The saturation field of a spin-(½, ½, 2, ½) Heisenberg strip with four sites, one triangle and one pendant spin per cell

Each cell n ∈ ℤ has spins aₙ, bₙ, cₙ and dₙ of lengths ½, ½, 2 and ½ (ħ = 1), and

H = H₀ − h Sᶻ_total, with H₀ = Σₙ [aₙ·bₙ + aₙ·dₙ + dₙ·aₙ₊₁ + aₙ·aₙ₊₁ + bₙ·cₙ].

Bracket h_sat, the least h at which the polarized state is a ground state.

Upper bounds are rounded up.

The polarized state has ⟨H₀⟩ = 4 × 1/4 + 1 = 2 per cell. A magnon (one spin lowered by a step) of momentum k costs an eigenvalue of h + T, where the Hermitian matrix T has

T_aa = −2.5 + cos k, T_bb = −2.5, T_cc = −0.5, T_dd = −1, T_ab = 0.5, T_ac = 0, T_ad = 0.5 (1 + e^(−ik)), T_bc = 1, T_bd = 0, T_cd = 0.

With u = cos k, det(h + T) = h⁴ + uh³ − 6.5h³ − 4.5uh² + 12.5h² + 4.75uh − 6.5h − 0.375u + 0.375. This is h(h³ − 5.5h² + 8h − 1.75) at k = 0 and (h − 1)(h³ − 6.5h² + 10.5h − 0.75) at k = π. Over all k, the largest root in h occurs at k = π. Below it a magnon lowers the energy, so h_sat ≥ h₁ ≈ 3.761738.

For each spin let ν = s − Sᶻ and β = S⁺/√(2s). Then, summing the quadratic form over sites, H = const + β†(h + T)β + V, with

V = Σₙ [ν(aₙ)ν(bₙ) + ν(aₙ)ν(dₙ) + ν(dₙ)ν(aₙ₊₁) + ν(aₙ)ν(aₙ₊₁) + ν(bₙ)ν(cₙ) + (h − 0.5) ν(cₙ)(ν(cₙ) − 1)/4].

Every part is nonnegative at h₁, so h_sat = h₁ exactly.

For comparison, H is the sum of the translates of

K = a₁·b₁ + a₁·d₁ + d₁·a₂ + a₁·a₂ + b₁·c₁ − h[(1/2) (aᶻ₁ + aᶻ₂) + bᶻ₁ + cᶻ₁ + dᶻ₁],

whose polarized state lies below all its states with 1, 2, 3 and 4 magnons beyond h ≈ 3.9733, 2.946, 1.993 and 1.385 respectively (no larger number needs more than the highest of these), so h_sat ≤ 3.974. Adding to K the best terms that cancel between translates gives 3.76174.

With coupling g on bₙ·cₙ, the cluster a₁…c₂ confirms each h₁ as h_sat to 0.00001:

g | h₁ | reached at
−1 | 3.5520 | k = π
0.25 | 3.5969 | k = π
0.5 | 3.6221 | k = π
1.5 | 4.3961 | k = π
2 | 5.5110 | k = π
3 | 7.9512 | k = π